Bound states of a network with six attractive vertices and four leads

The wires are AB, AC, AI, CD, DE, DG, EF, FI, JK of length 1; FH, GK, HJ of length 2. Half-infinite leads start at A, B, E and G. A continuous ψ has the energy ∫ψ′² + Σαψ(vertex)², with α = −1 at A, B, H, I, J and K; α = 0 at D, E and G; α = 2 at C and F. Count the levels λ = −κ² below the continuum, and bound them.

Bounds on λ and κ are rounded outwards (lower ones down, upper ones up), and for the supersolution κ coth κℓ is rounded down and κ/sinh κℓ up. Percentages and factors come from the printed bounds, and are rounded up.

For given vertex values, named after the vertices, the least energy is approached with ψ linear on the wires and nearly constant on the leads:

2A² + 4C² + 3D² + 2E² + 9F²/2 + 3G²/2 + I² + J²/2 + K²/2 − 2AB − 2AC − 2AI − 2CD − 2DE − 2DG − 2EF − FH − 2FI − GK − HJ − 2JK
= 4(C − A/4 − D/4)² + 2(E − D/2 − F/2)² + (3/2)(G − 2D/3 − K/3)² + (I − A − F)² + (1/2)(J − H − 2K)² − (1/2)(H + F + 2K)² + (1/3)(K − D + 3F)² + (5/4)(D − A/5 + 2F/5)² + (3/10)(F − 3A)² − 2(A + B/2)² + (1/2)B².

With two negative squares, there are exactly two negative levels.

Cutting every wire at its midpoint lowers all levels, and forcing ψ = 0 at a vertex's neighbours raises the lowest. Either way, each attractive vertex is left at the centre of a star, whose κ solves one equation.

vertex | cut star | pinned star
A | κ[1 + 3 tanh(κ/2)] = 1, κ ≤ 0.553 | unbound: Σ1/ℓ = 3 ≥ 1
B | κ[1 + tanh(κ/2)] = 1, κ ≤ 0.739 | unbound: Σ1/ℓ = 1 ≥ 1
H | κ[2 tanh(κ)] = 1, κ ≤ 0.772 | unbound: Σ1/ℓ = 1 ≥ 1
I | κ[2 tanh(κ/2)] = 1, κ ≤ 1.044 | unbound: Σ1/ℓ = 2 ≥ 1
J, K | κ[tanh(κ/2) + tanh(κ)] = 1, κ ≤ 0.888 | unbound: Σ1/ℓ = 3/2 ≥ 1

So λ₁ ≥ −1.09. No pinned star binds, though the network does.

For given vertex values, the least energy plus κ²∫ψ² is a quadratic form. Its matrix Q has the diagonal α + κ×(leads) + Σκ coth κℓ and the off-diagonals −κ/sinh κℓ. At κ = 0.77, (κ coth κℓ, κ/sinh κℓ) is (1.190, 0.908) for ℓ = 1; (0.844, 0.347) for ℓ = 2. Rounded down and applied to (3, 3, 2, 4, 3, 4, 8, 30, 5, 55, 51), Q gives

A: 3.340×3 − 0.908×(3 + 2 + 5) = 0.94
B: 0.960×3 − 0.908×3 = 0.156
C: 4.380×2 − 0.908×(3 + 4) = 2.404
D: 3.570×4 − 0.908×(2 + 3 + 8) = 2.476
E: 3.150×3 − 0.908×(4 + 4) = 2.186
F: 5.224×4 − 0.908×(3 + 5) − 0.347×30 = 3.222
G: 2.804×8 − 0.908×4 − 0.347×51 = 1.103
H: 0.688×30 − 0.347×(4 + 55) = 0.167
I: 1.380×5 − 0.908×(3 + 4) = 0.544
J: 1.034×55 − 0.347×30 − 0.908×51 = 0.152
K: 1.034×51 − 0.347×8 − 0.908×55 = 0.018

Such a positive vector with no negative row (a supersolution) makes Q positive semidefinite, so λ₁ ≥ −0.5929. In general Q has one negative pivot for each level below −κ². Take the pivots from A to K.

At κ = 0.766 they are 3.33, 0.707, 4.04, 3.36, 2.90, 4.93, 2.53, 0.658, 0.836, 0.845, 0.0031, and at 0.765 the negative one is K's −0.0012, so −0.5868 ≤ λ₁ ≤ −0.5852.
At κ = 0.509 they are 2.76, 0.262, 3.42, 2.99, 2.37, 4.44, 1.91, 0.283, −0.023, 0.996, 0.016, and at 0.508 the negative ones are I's −0.030 and K's −0.25, so −0.2591 ≤ λ₂ ≤ −0.2580.

Against those upper bounds, κ² of the deepest cut stars overstates the binding energies by at most 87% and a factor of 3.1, and the supersolution, with κ set just above the numerical ground state's, overstates the first by at most 1.4%.

With R the inverse of the zero-energy form's matrix, changing one α by −1/Rᵥᵥ makes that form singular, and a level passes through zero.

vertex | α | Rᵥᵥ | the count becomes
A | −1 | 0 | 2 for every α
B | −1 | 2 | 3 for α < −3/2
C | 2 | 1/3 | 3 for α < −1
D | 0 | 4/3 | 3 for α < −3/4
E | 0 | 1 | 3 for α < −1
F | 2 | 10/3 | 3 for α < 17/10 ≈ 1.70
G | 0 | 25/3 | 3 for α < −3/25 ≈ −0.120
H | −1 | 376/3 | 3 for α < −379/376 ≈ −1.01
I | −1 | 13/3 | 3 for α < −16/13 ≈ −1.23
J | −1 | 10/3 | 3 for α < −13/10 ≈ −1.30
K | −1 | 127/3 | 3 for α < −130/127 ≈ −1.02